A particle in a polyomino of 13 squares

· · A B C ·
· · D E F ·
· · G H I J
K L M · · ·

A to M are unit squares. Bound the lowest eigenvalue λ of the continuum −∇² in the lettered region, with ψ = 0 on its walls. How much does λ rise when one square is removed?

Bounds, including those on each rise, are rounded outwards (lower ones down, upper ones up). Gaps and rises come from the printed bounds.

Enlarging the region lowers λ, so the enclosing 6×4 box gives λ ≥ π²(1/36 + 1/16) ≥ 0.8910. Rounding it into a disc of the same area 13 also lowers it (Faber–Krahn), so λ ≥ 2.4048²π/13 ≥ 1.397. Along a wall-to-wall chord of length ℓ, the kinetic energy is at least π²/ℓ² per unit probability. Summed over the axis-parallel chords through a point, 1/ℓ² is 1/16 + 1/16 = 1/8 in G; 1/16 + 1/9 = 25/144 in A, D, H, I and M; 1/9 + 1/9 = 2/9 in B, C, E and F; 1/16 + 1 = 17/16 in J; 1/9 + 1 = 10/9 in K and L. So λ ≥ π²/8 ≥ 1.233.

The inscribed 3×3 rectangle ABCDEFGHI gives λ ≤ 2π²/9 ≤ 2.194. A better trial state mixes the normalized ground states of three rectangles, each extended by zero: u₁ on ABCDEFGHI (3×3, level 2.194), u₂ on ADGM (1×4, level 10.49) and u₃ on GHIJ (4×1, level 10.49). Where they overlap, (∫uᵢuⱼ, ∫∇uᵢ·∇uⱼ) is (0.319, 0.547) for u₁u₂ and u₁u₃; (0.139, 0.172) for u₂u₃. These are rounded to the safe side, and ψ = 50u₁ + u₂ + u₃ has ∫ψ² ≥ 2566.078 and ∫|∇ψ|² ≤ 5615.724, so λ ≤ 2.189.

Hersch's method gives each shared edge its own number p, and adds p∫ψ² over that edge to the energy on one side and −p∫ψ² on the other, which changes nothing in total. Each square then separates into intervals with these Robin coefficients at their ends (∞ at walls), and λ is at least the lowest square's level. The table gives each interval's two coefficients and its ground state, with rounded constants and coordinates measured within the square, and adds up the exact levels, each rounded down.

square | x ends: ground state | y ends: ground state | level ≥
A | (∞, −0.61): sin(1.04x) | (−0.63, ∞): sin(1.02(1−y)) | 1.082 + 1.031 = 2.113
B | (0.61, 0.61): cos(1.05x − 0.53) | (−0.64, ∞): sin(1.00(1−y)) | 1.105 + 1.005 = 2.110
C | (−0.61, ∞): sin(1.04(1−x)) | (−0.63, ∞): sin(1.02(1−y)) | 1.082 + 1.031 = 2.113
D | (∞, −0.6): sin(1.05x) | (0.49, 0.63): cos(1.01y − 0.45) | 1.108 + 1.019 = 2.127
E | (0.6, 0.56): cos(1.03x − 0.53) | (0.52, 0.64): cos(1.03y − 0.47) | 1.055 + 1.053 = 2.108
F | (−0.56, ∞): sin(1.10(1−x)) | (0.36, 0.63): cos(0.949y − 0.36) | 1.209 + 0.900 = 2.109
G | (∞, −0.33): sin(1.33x) | (2.02, −0.49): sin(0.596y + 0.29) | 1.761 + 0.354 = 2.115
H | (0.33, 0.54): cos(0.896x − 0.35) | (∞, −0.52): sin(1.14y) | 0.802 + 1.309 = 2.111
I | (−0.54, 2.8): sin(0.649(1−x) + 0.23) | (∞, −0.36): sin(1.30y) | 0.421 + 1.692 = 2.113
J | (−2.8, ∞): sinh(2.78(1−x)) | (∞, ∞): sin(πy) | −7.720 + 9.869 = 2.149
K | (∞, −2.8): sinh(2.78x) | (∞, ∞): sin(πy) | −7.720 + 9.869 = 2.149
L | (2.8, −2.78): sinh(2.78x + 2.8) | (∞, ∞): sin(πy) | −7.728 + 9.869 = 2.141
M | (2.78, ∞): sin(2.42(1−x)) | (∞, −2.02): sinh(1.94y) | 5.877 − 3.756 = 2.121

Hence λ ≥ 2.108, set by E. Subdividing tightens this. Each row below uses the optimal p on its grid for the lower bound, and Rayleigh–Ritz with piecewise biquadratic functions for the upper one. Graded parts grow as 1:3:5:… from both ends.

parts per side | numbers p | functions | lower | upper | gap/upper | time
1 | 16 | 33 | 2.112 | 2.161 | 2.3% | 5 ms
2 equal | 84 | 169 | 2.130 | 2.153 | 1.1% | 10 ms
4 equal | 376 | 753 | 2.1399 | 2.1500 | 0.47% | 30 ms
8 equal | 1584 | 3169 | 2.1448 | 2.1493 | 0.21% | 0.1 s
8 graded | 1584 | 3169 | 2.1467 | 2.1489 | 0.10% | 0.2 s
16 graded | 6496 | 12993 | 2.14819 | 2.14880 | 0.028% | 0.6 s

The certificate's 2.108 closes 95% of the gap between Faber–Krahn's 1.397 and the upper bound 2.14880.

Removing a square can only raise λ. The same method encloses the new level, here for seven of the squares, favouring the well-occupied ones, beside the (uncertified) probability that each held before. Rises are measured from [2.14819, 2.14880].

removed | probability | lower | upper | rise
C | 3.6% | 2.654 | 2.660 | 23% to 24%
D | 12% | 3.326 | 3.332 | 54% to 56%
E | 36% | 7.479 | 7.519 | 248% to 251%
F | 12% | 3.337 | 3.343 | 55% to 56%
G, which cuts off KLM | 4.5% | 2.693 | 2.698 | 25% to 26%
H | 12% | 3.399 | 3.404 | 58% to 59%
M, which cuts off KL | <0.1% | 2.170 | 2.172 | 0.98% to 1.2%